Raising a lower bound with cutting planes, one fixed square at a time: one N–H σ bond and one lone pair of aminoacetonitrile with its N1–H6 bond stretched to 1.65 Å

Aminoacetonitrile (C₂H₄N₂, SMILES NCC#N, with its heavy atoms numbered from the left), with its N1–H6 bond stretched from 1.01 to 1.65 Å. We keep 4 electrons in 3 localized RHF/6-31G orbitals, and freeze the other 26. Filled in the mean field: 1 = sp(N1), 2 = σ(N1–H6). Empty: 3 = σ*(N1–H6).

Let a_p and b_p remove an up and a down electron from orbital p, and E_pq = a_p†a_q + b_p†b_q. Then H = Σ h_pq E_pq + ½ Σ (pq|rs) (E_pq E_rs − δ_qr E_ps) is defined by these rounded integrals, with h_pq = h_qp and (pq|rs) = (qp|rs) = (rs|pq). Any others are set to zero. That can drop small repulsion integrals. With that and the rounding, this H is only a model of the active space. Energies are in millihartree.
h11 = −2156, h22 = −1910, h33 = −1603, h12 = −123, h13 = −54, h23 = −335
(11|11) = 753, (11|22) = 450, (11|33) = 460, (22|22) = 530, (22|33) = 529, (33|33) = 566
(12|12) = 31, (13|13) = 32, (23|23) = 181
(11|12) = 16, (11|13) = 7, (11|23) = 167, (22|12) = 26, (22|13) = 26, (22|23) = 30, (33|12) = 20, (33|13) = 22, (33|23) = 9
(12|13) = 30, (12|23) = 5

E₀ is the lowest energy of this finite-basis H for N↑ = 2 up and N↓ = 2 down electrons. Write u_p = a_p†a_p and d_p = b_p†b_p for the occupations. ⟨H⟩ is linear in the moments, the expectation values of normal-ordered products, which make up the reduced density matrices (RDMs). As H is real, we can take the state to be real, so that a product and its adjoint have the same moment. We also average every state over exchanging up and down, so that ⟨d1⟩ = ⟨u1⟩ and so on. Minimizing ⟨H⟩ over all values of the moments that meet a chosen set of necessary conditions is a semidefinite program, and gives a lower bound (the variational 2-RDM method, or bootstrap).

The N-representability conditions that we impose are:
- Sum rules: ⟨(N↑ − 2)X⟩ = ⟨(N↓ − 2)X⟩ = 0, where X is 1, a_p†a_q or b_p†b_q.
- Box bounds: a product of occupations has a moment between 0 and 1, and any other moment is within ±0.5.
- ⟨A†A⟩ ≥ 0 for each single operator A that is a product of one or two creators or annihilators.
- The square O†O has ⟨O†O⟩ ≥ 0 for every real combination O of the operators in a chosen basis, so that their moment matrix ⟨A†B⟩ is positive semidefinite. It has a block for each way of changing N↑ and N↓, up to exchanging them: a†a (with b†b and 1), a†b, aa, ba, a†a†, a†b†, a and a†. Complete blocks give the P (pair), Q (hole pair) and G (particle–hole) conditions. With only two holes, Q alone would already be exact.

This H is small enough to diagonalize, so we do that first. To make a trial state, we take the main kets of the exact lowest state, and optimize and round their amplitudes. This trial state, which we don't normalize, gives an upper bound. In its kets, pq creates the singlet pair a_p†b_q† + a_q†b_p†, and pp creates a_p†b_p†.
ψ = 50|11 22⟩ − 13|11 33⟩ − |12 33⟩ − |22 33⟩
Its energy is U ≈ −5156.994, and its correlation energy, counted from its first ket, is 46. The orbitals hold 2.00, 1.87 and 0.13 electrons. By the gap we mean U minus the lower bound, and by a gain or loss a rise or fall of the lower bound. We also solve with complete blocks beforehand, and use that bound and E₀ to judge our progress and decide when to stop.

We start with the operators that come nearest to annihilating ψ, those whose ⟨A†A⟩ in ψ is under 0.2 times its average over all states with this number and spin:
Block a†a: a1†a2, a1†a3, a2†a1, a2†a3, u3, b1†b2, b1†b3, b2†b1, b2†b3, d3
Block a†b: a1†b1, a1†b2, a1†b3, a2†b2, a3†b3
Block aa: a3a1, a3a2
Block ba: b3a1, b3a2, b1a3, b2a3, b3a3
Block a†b†: all but a2†b2† and a3†b3†
Block a: a3
Block a†: a1†, a2†
The bound is then −5326.0.

Instead of enlarging the basis, we now add cutting planes: single conditions ⟨O†O⟩ ≥ 0, in which O has up to 4 terms with fixed coefficients. The most violated cut on a few operators is the lowest eigenvector of their moment matrix at the minimizer. We also try 1 − θ times that matrix plus θ times the trial state's, which favours an O that nearly annihilates ψ. The eigenvectors are scaled and rounded to integers.

If the square averages to −v at the minimizer and to s in ψ, then moving the minimizer a fraction v/(v + s) of the way to ψ satisfies the cut. So its gain has the ceiling gap × v/(v + s). At each step we search all the operators, in the basis or not, for small sets that give a violated cut, and shortlist up to ten by cheap estimates that use ψ. We make their cuts for θ = 0, 0.5, 0.8 and 0.95, and discard any that the minimizer satisfies. We try the rest by solving again, and keep the best. Those that we show or work through are picked afterwards: the winner, and a random sample that favours cuts from the same set. Choices are made before rounding, and ties or very near ties are broken arbitrarily. Gains, losses and computed bounds follow from the rounded gaps, so a very small gain or loss shows as zero. Moments, matrix entries, weights and other diagnostics are each rounded from unrounded values, so they can disagree in the last digits, or show as zero when small. Numbers are computed in floating point unless they are called proved. Proved bounds are rounded outwards, and the windows between them come from the printed numbers, as do percentages. By the minimizer we mean the optimal moments, taken near their analytic centre if they aren't unique.

The dual solution is a certificate: it writes ⟨H⟩ as the bound plus nonnegative terms, such as weighted squares. A term's slack is its value in ψ, so the slacks add up to the gap and show where the bound, or ψ, falls short. In a tight certificate, an operator's square can therefore have a large weight only if the operator nearly annihilates ψ. A certificate's split into squares isn't unique, so squares that we quote in different places can come from different splits.

Step 1. The gap is 169.0. We try 19 cuts, and show 5.
Slack in each block or other part of the certificate, leaving out any that rounds to zero: box bounds 129, single operators 27, a†a 8, aa 1, ba 3, a† 1.
The minimizer has ⟨a2†b2†b3a3⟩ = −0.5 (−0.24 in ψ; coefficient 362 in ⟨H⟩, counting every term with this moment) and ⟨u2⟩ = 1 (0.94 in ψ). For A = a2†b2† and B = a3†b3†,
⟨A†A⟩ = 1 − 2⟨u2⟩ + ⟨u2d2⟩ = 0
⟨A†B⟩ = ⟨a2†b2†b3a3⟩ = −0.5, ⟨B†B⟩ = 1 − 2⟨u3⟩ + ⟨u3d3⟩ = 1
In ψ, these entries are 0.063; −0.243, 0.94.
θ | O | ⟨O†O⟩ | in ψ | ceiling | gain
0 | 2A + B | −1.0 | 0.22 | 139 | 90.5
0.5 | 3A + B | −2.0 | 0.05 | 165 | 120.7
0.95 | 4A + B | −3.0 | <0.01 | 169 | 132.2
0 | 3 b3a3 + b1a1 + b2a2 | −4.0 | 1.0 | 135 | 42.7
0.8 | 3 b3a3 + b2a2 | −2.0 | 0.06 | 164 | 103.3
We keep the square of 4 a2†b2† + a3†b3†. To see why a2†b2† and a3†b3† go together, note that a2†b2†|11 33⟩ = a3†b3†|11 22⟩. These kets have amplitudes −13 and 50 in ψ, so they cancel in a2†b2† + 0.26 a3†b3†. Its square averages to 0 in ψ, against 0.063 for a2†b2† alone.

Step 2. The gap is 36.8. We try 23 cuts, and show 7.
Terms with most slack, taking at most one from each block: 64(0.5 + ⟨a1†b1†b3a3⟩) has 31.
The minimizer has ⟨a1†b1†b3a3⟩ = −0.5 (−0.02 in ψ; coefficient 64 in ⟨H⟩) and ⟨u1d3⟩ = 0.21 (0.06 in ψ). For A = a1†b3 and B = a3†b1,
⟨A†A⟩ = ⟨u3⟩ − ⟨u1d3⟩ = 0.001
⟨A†B⟩ = −⟨a1†b1†b3a3⟩ = 0.5, ⟨B†B⟩ = ⟨u1⟩ − ⟨u1d3⟩ = 0.78
In ψ, these entries are 0.001; 0.02, 0.94.
θ | O | ⟨O†O⟩ | in ψ | ceiling | gain
0 | 2A − B | −1.2 | 0.86 | 21.4 | 19.4
0.5 | 3A − B | −2.2 | 0.83 | 26.7 | 23.5
0.8 | 6A − B | −5.2 | 0.74 | 32 | 27.5
0.95 | 17A − B | −16 | 0.5 | 36 | 28.3
0.5 | 3 b1†b3 + a3†a1 | −2.1 | 0.83 | 26.4 | 22.5
0 | a2†b2 − a2†b3 + a3†b2 − a3†b3 | −2.0 | 0.51 | 29.3 | 2.0
0.95 | 17 a1†b1† + a3†b3† | −16 | 0.4 | 36 | 29.7
We keep the square of 17 a1†b1† + a3†b3†. Since a1†b1† puts an electron into the nearly full sp(N1), it nearly annihilates ψ, and its square averages to only 0.0004 there.

Step 3. The gap is 7.11. We try 24 cuts, and show 7.
Slack by part: box bounds 4.7, a†a 1.0, ba 0.3, a†b† 0.3, cuts 0.8.
The minimizer has ⟨a2†a3⟩ = 0.5 (0.00 in ψ; coefficient −1340 in ⟨H⟩) and ⟨a2†b2†b3a3⟩ = −0.5 (−0.24 in ψ; coefficient 362 in ⟨H⟩). For A = a2†b2, B = a2†b3 and C = a3†b2,
⟨A†A⟩ = ⟨u2⟩ − ⟨u2d2⟩ = 0.00
⟨A†B⟩ = ⟨a2†a3⟩ − ⟨d2a2†a3⟩ = 0.026, ⟨B†B⟩ = ⟨u3⟩ − ⟨u2d3⟩ = 0.20
⟨A†C⟩ = −⟨d2a2†a3⟩ = −0.47, ⟨B†C⟩ = −⟨a2†b2†b3a3⟩ = 0.5, ⟨C†C⟩ = ⟨u2⟩ − ⟨u2d3⟩ = 0.78
In ψ, these entries are 0.00; 0, 0.064; 0, 0.243, 0.936.
θ | O | ⟨O†O⟩ | in ψ | ceiling | gain
0 | A − B + C | −1.0 | 0.51 | 4.7 | 2.03
0.5 | 2A − 2B + C | −2.5 | 0.22 | 6.5 | 2.52
0.8 | 3A − 3B + C | −3.7 | 0.05 | 7.0 | 2.48
0 | 3 b2†b3 + 2 a3†a2 − 2 u3 − 2 d2 | −11 | 5.4 | 4.8 | 1.58
0.5 | a2†b2† + a2†b3† + a3†b2† + a3†b3† | −2.0 | 0.51 | 5.7 | 2.02
0.5 | 2 a2†b2† + 2 a2†b3† + a3†b3† | −2.5 | 0.22 | 6.5 | 2.52
0.95 | 11 a2†b2† + 3 a3†b3† | −1.6 | 0.02 | 7.0 | 2.72
We keep the square of 11 a2†b2† + 3 a3†b3†.

Step 4. The gap is 4.39. We try 32 cuts, and show 8.
Slack by part: box bounds 2.00, a†a 0.95, ba 0.33, a†b† 0.26, cuts 0.85.
Terms with most slack: 2.0(0.5 − ⟨a2†a3⟩) has 1.0; 2.0(0.5 − ⟨u1a2†a3⟩) has 1.0; the square of a1†a2 + b1†b2 − 0.18 u3 − 0.18 d3 + … with weight 147 has 0.8.
The minimizer has ⟨a2†a3⟩ = 0.5 (0.00 in ψ; coefficient −1340 in ⟨H⟩). For A = a3†b2† and B = a3†b3†,
⟨A†A⟩ = 1 − ⟨u2⟩ − ⟨u3⟩ + ⟨u2d3⟩ = 0.000
⟨A†B⟩ = −⟨a2†a3⟩ + ⟨d3a2†a3⟩ = −0.49, ⟨B†B⟩ = 1 − 2⟨u3⟩ + ⟨u3d3⟩ = 0.93
In ψ, these entries are 0; 0, 0.94.
θ | O | ⟨O†O⟩ | in ψ | ceiling | gain
0 | 2A + B | −1.0 | 0.94 | 2.26 | 1.03
0.5 | 3A + B | −2.0 | 0.94 | 3.0 | 1.34
0.8 | 7A + B | −5.9 | 0.94 | 3.8 | 1.70
0.95 | 27A + B | −26 | 0.9 | 4.2 | 1.89
0.5 | 2 a2†b2 − 2 a3†b3 + a3†b2 | −3.0 | 0.94 | 3.3 | 1.50
0.95 | 8 a2†b3† + 7 a2†b2† + 2 a3†b3† | −17 | <0.1 | 4.4 | 2.08
0.95 | 14 a2†b3† + 14 a3†b2† + a3†b3† | −27 | 0.9 | 4.2 | 1.90
0 | 2 a2†b3† + a3†b3† | −1.0 | 0.94 | 2.26 | 1.03
We keep the square of 8 a2†b3† + 7 a2†b2† + 2 a3†b3†. Since a2†b3† puts an electron into the nearly full σ(N1–H6), it nearly annihilates ψ, and its square averages to about 0 there.

Step 5. The gap is 2.313. We try 20 cuts, and show 6.
Terms with most slack: the square of a1†a2 + b1†b2 − 0.18 u3 − 0.18 d3 + … with weight 153 has 0.8; the square of a1†b1† + 0.06 a3†b3† with weight 544 has 0.8; the square of b3a2 + b2a3 − 0.26 b3a3 − 0.17 b3a1 + … with weight 47 has 0.28.
The minimizer has ⟨a1†b1†b3a3⟩ = −0.050 (−0.019 in ψ; coefficient 64 in ⟨H⟩) and ⟨a1†b1†b2a2⟩ = −0.003 (0.005 in ψ; coefficient 62 in ⟨H⟩). For A = a1†b1†, B = a2†b2† and C = a3†b3†,
⟨A†A⟩ = 1 − 2⟨u1⟩ + ⟨u1d1⟩ = 0.003
⟨A†B⟩ = ⟨a1†b1†b2a2⟩ = −0.0027, ⟨B†B⟩ = 1 − 2⟨u2⟩ + ⟨u2d2⟩ = 0.063
⟨A†C⟩ = ⟨a1†b1†b3a3⟩ = −0.050, ⟨B†C⟩ = ⟨a2†b2†b3a3⟩ = −0.243, ⟨C†C⟩ = 1 − 2⟨u3⟩ + ⟨u3d3⟩ = 0.93
In ψ, these entries are 0.0004; 0.00487, 0.0632; −0.0187, −0.2433, 0.936.
θ | O | ⟨O†O⟩ | in ψ | ceiling | gain
0 | 3A + 3B + C | −0.28 | 0.024 | 2.13 | 0.708
0.5 | 7A + 7B + 2C | −1.5 | <0.01 | 2.31 | 0.788
0.95 | 12 a1†b2† + a2†b2† | −0.15 | <0.001 | 2.31 | 0.263
0.95 | 12 a2†b1† + a2†b2† | −0.15 | <0.001 | 2.31 | 0.263
0.5 | 12 a2†b3† + a2†b2† | −0.12 | 0.063 | 1.52 | 0.238
0.8 | 29 a3†b2† + a2†b2† | −0.37 | 0.063 | 1.98 | 0.106
We keep the square of 7 a1†b1† + 7 a2†b2† + 2 a3†b3†.

Step 6. The gap is 1.525. We try 20 cuts, and show 8.
Slack by part: a†a 0.38, ba 0.41, a†b† 0.25, cuts 0.49.
Terms with most slack: the square of a1†b1† + 0.06 a3†b3† with weight 294 has 0.41; the square of b3a2 + b2a3 − 0.26 b3a3 − 0.17 b3a1 + … with weight 69 has 0.41; the square of a1†a2 + b1†b2 − 0.17 u3 − 0.17 d3 + … with weight 172 has 0.38.
The minimizer has ⟨a1†a2⟩ = 0.012 (0.005 in ψ; coefficient −492 in ⟨H⟩). For A = a1†b2† and B = a2†b2†,
⟨A†A⟩ = 1 − ⟨u1⟩ − ⟨u2⟩ + ⟨u1d2⟩ = 0.00056
⟨A†B⟩ = −⟨a1†a2⟩ + ⟨d2a1†a2⟩ = −0.0113, ⟨B†B⟩ = 1 − 2⟨u2⟩ + ⟨u2d2⟩ = 0.063
In ψ, these entries are 0.000374; −0.004865, 0.06325.
θ | O | ⟨O†O⟩ | in ψ | ceiling | gain
0 | 5A + B | −0.036 | 0.024 | 0.92 | 0.200
0.5 | 7A + B | −0.068 | 0.013 | 1.28 | 0.354
0.8 | 9A + B | −0.095 | 0.0060 | 1.43 | 0.352
0.95 | 12A + B | −0.13 | <0.001 | 1.53 | 0.209
0.95 | 12 a1†b1† − a2†b2† | −0.11 | <0.001 | 1.53 | 0.088
0 | 27 a1†b1† + a3†b3† | −0.53 | 0.20 | 1.11 | 0.195
0.5 | 4 a2†b2† + 3 a1†b2† + 3 a2†b1† + a3†b3† | −0.53 | 0.006 | 1.51 | 0.000
0.95 | 12 a2†b1† + a2†b2† | −0.13 | <0.001 | 1.53 | 0.209
We keep the square of 7 a1†b2† + a2†b2†.

Step 7. The gap is 1.171. We try 16 cuts, and show 4.
The minimizer has ⟨u3⟩ = 0.0664 (0.0644 in ψ). For A = a2†b3† and B = a3†b3†,
⟨A†A⟩ = 1 − ⟨u2⟩ − ⟨u3⟩ + ⟨u2d3⟩ = 0.000031
⟨A†B⟩ = −⟨a2†a3⟩ + ⟨d3a2†a3⟩ = 0.01795, ⟨B†B⟩ = 1 − 2⟨u3⟩ + ⟨u3d3⟩ = 0.932
In ψ, these entries are 0; 0, 0.94.
θ | O | ⟨O†O⟩ | in ψ | ceiling | gain
0 | 40A − B | −0.45 | 0.94 | 0.38 | 0.049
0.5 | 9 a1†b1† − a2†b2† | −0.067 | 0.0060 | 1.07 | 0.364
0.5 | 18 a2†b3† + a2†b2† | −0.12 | 0.063 | 0.77 | 0.091
0 | 10 a3†b2† + a2†b2† | −0.040 | 0.063 | 0.45 | 0.095
We keep the square of 9 a1†b1† − a2†b2†.

Step 8. The gap is 0.807. We try 12 cuts, and show 6.
Terms with most slack: the square of u3 − d3 − 0.24 a1†a2 + 0.24 b1†b2 + … with weight 144 has 0.29; the square of a1†b2† + 0.14 a2†b2† with weight 914 has 0.25; the square of a1†b3† + a3†b1† + 0.96 a1†b2† + 0.96 a2†b1† + … with weight 89 has 0.14.
The minimizer has ⟨d2a2†a3⟩ = −0.022 (0.000 in ψ; coefficient 120 in ⟨H⟩) and ⟨u3⟩ = 0.0675 (0.0644 in ψ). For A = a2†b3† and B = a2†b2†,
⟨A†A⟩ = 1 − ⟨u2⟩ − ⟨u3⟩ + ⟨u2d3⟩ = 0.00002
⟨A†B⟩ = −⟨a2†a3⟩ + ⟨d2a2†a3⟩ = −0.00685, ⟨B†B⟩ = 1 − 2⟨u2⟩ + ⟨u2d2⟩ = 0.0635
In ψ, these entries are 0; 0, 0.063.
θ | O | ⟨O†O⟩ | in ψ | ceiling | gain
0 | 8A + B | −0.045 | 0.063 | 0.34 | 0.067
0.5 | 14A + B | −0.12 | 0.063 | 0.53 | 0.118
0.8 | 34A + B | −0.38 | 0.063 | 0.69 | 0.042
0.5 | 14 a3†b2† + a2†b2† | −0.12 | 0.063 | 0.53 | 0.118
0.5 | 23 a2†b2† + 6 a3†b3† | −0.064 | 0.0004 | 0.80 | 0.014
0 | 33 a2†b3† − a3†b3† | −0.58 | 0.94 | 0.31 | 0.049
We keep the square of 14 a2†b3† + a2†b2†.

Step 9. The gap is 0.689. We try 18 cuts, and show 7.
For A = a1†b2† and B = a2†b2†,
⟨A†A⟩ = 1 − ⟨u1⟩ − ⟨u2⟩ + ⟨u1d2⟩ = 0.000445
⟨A†B⟩ = −⟨a1†a2⟩ + ⟨d2a1†a2⟩ = −0.00610, ⟨B†B⟩ = 1 − 2⟨u2⟩ + ⟨u2d2⟩ = 0.0636
In ψ, these entries are 0.0003743; −0.004865, 0.06325.
θ | O | ⟨O†O⟩ | in ψ | ceiling | gain
0 | 10A + B | −0.014 | 0.0034 | 0.55 | 0.024
0.5 | 11A + B | −0.017 | 0.0015 | 0.63 | 0.017
0.8 | 12A + B | −0.019 | 0.0004 | 0.67 | 0.012
0.95 | 13A + B | −0.020 | 0 | 0.69 | 0.009
0.5 | 4 a2†b3 + 4 a3†b3 − a3†b2 | −0.028 | 0.0075 | 0.54 | 0.014
0.5 | 4 b3a3 − 3 b3a2 − 3 b2a3 + b2a2 | −0.010 | 0.033 | 0.160 | 0.003
0.8 | 23 a2†b2† + 6 a3†b3† | −0.064 | 0.0004 | 0.68 | 0.009
We keep the square of 10 a1†b2† + a2†b2†.

Step 10. The gap is 0.665. We try 8 cuts, and show 5.
Slack by part: a†a 0.11, ba 0.04, a†b† 0.11, cuts 0.41.
For A = a2†b2† and B = a3†b3†,
⟨A†A⟩ = 1 − 2⟨u2⟩ + ⟨u2d2⟩ = 0.063486
⟨A†B⟩ = ⟨a2†b2†b3a3⟩ = −0.24336, ⟨B†B⟩ = 1 − 2⟨u3⟩ + ⟨u3d3⟩ = 0.93112
In ψ, these entries are 0.0632485; −0.2432635, 0.93563.
θ | O | ⟨O†O⟩ | in ψ | ceiling | gain
0 | 19A + 5B | −0.042 | 0.0034 | 0.62 | 0.007
0.5 | 23A + 6B | −0.063 | 0.0004 | 0.66 | 0.008
0 | 25 a1†b1† + a3†b3† | −0.056 | 0.23 | 0.130 | 0.003
0 | 9 a2†b3† + a2†b2† | −0.0054 | 0.063 | 0.053 | 0.006
0 | 9 a3†b2† + a2†b2† | −0.0054 | 0.063 | 0.053 | 0.006
We keep the square of 23 a2†b2† + 6 a3†b3†.

Step 11. The gap is 0.657. We try 12 cuts, and show 4.
The minimizer has ⟨d2a2†a3⟩ = −0.019 (0.000 in ψ; coefficient 120 in ⟨H⟩). For A = a3†b2† and B = a2†b2†,
⟨A†A⟩ = 1 − ⟨u2⟩ − ⟨u3⟩ + ⟨u2d3⟩ = 0.000598
⟨A†B⟩ = −⟨a2†a3⟩ + ⟨d2a2†a3⟩ = −0.006361, ⟨B†B⟩ = 1 − 2⟨u2⟩ + ⟨u2d2⟩ = 0.0609
In ψ, these entries are 0; 0, 0.063.
θ | O | ⟨O†O⟩ | in ψ | ceiling | gain
0 | 9A + B | −0.0052 | 0.063 | 0.050 | 0.006
0 | 13 a2†b3 − 12 a2†b2 − 3 a3†b2 | −0.15 | 0.25 | 0.246 | 0.009
0 | 7 a1†b1† − a2†b2† | −0.0043 | 0.013 | 0.163 | 0.006
0.5 | 33 a1†b1† + a3†b3† | −0.028 | 0.11 | 0.133 | 0.011
We keep the square of 33 a1†b1† + a3†b3†. Note that a1†b1†|22 33⟩ = a3†b3†|11 22⟩. These kets have amplitudes −1 and 50 in ψ, so they cancel in a1†b1† + 0.02 a3†b3†. Its square averages to 0 in ψ, against 0.00037 for a1†b1† alone.

Step 12, showing only what we keep:
step | gap | θ | O | ⟨O†O⟩ | in ψ | ceiling | gain
12 | 0.646 | 0 | 9 b3a3 − 8 b3a2 − 8 b2a3 + 2 b2a2 | −0.13 | 0.30 | 0.195 | 0.008

With 12 cuts, the bound is −5157.632 and the gap is 0.638. We stop here, because our limited search finds no candidate that gains much, though a wider one might. These are the cuts' weights in the final certificate, and what each is now worth:
step | gain when added | weight now | loss if removed now
1 | 132.2 | 33 | 1.337
2 | 29.7 | 0 | 0.000
3 | 2.72 | 0 | 0.000
4 | 2.08 | 0 | 0.000
5 | 0.788 | 0.76 | 1.084
6 | 0.354 | 13 | 0.167
7 | 0.364 | 0 | 0.000
8 | 0.118 | 1.6 | 0.136
9 | 0.024 | 3.3 | 0.029
10 | 0.008 | 0.26 | 0.017
11 | 0.011 | 0.65 | 0.012
12 | 0.008 | 0.062 | 0.008
Putting the cuts' terms into the basis instead (3 more operators), so that the solver can choose the coefficients, leaves a gap of 0.409.

Completing every block, which gives all of P, Q and G, would leave a gap of 0.409. Adding the T1 and T2 conditions as well, ⟨O†O + OO†⟩ ≥ 0 for every cubic O, would leave 0.409.

The sum-of-squares certificate for the conditions that we chose, rounded to rational numbers and verified in exact arithmetic, proves E₀ ≥ −5157.633.

With the trial state, we have proved −5157.633 ≤ E₀ ≤ −5156.994, a window of 0.639, or 1.4% of ψ's correlation energy. Our earlier diagonalization gave E₀ ≈ −5157.403, so the lower bound is off by 0.230 and the upper by 0.409.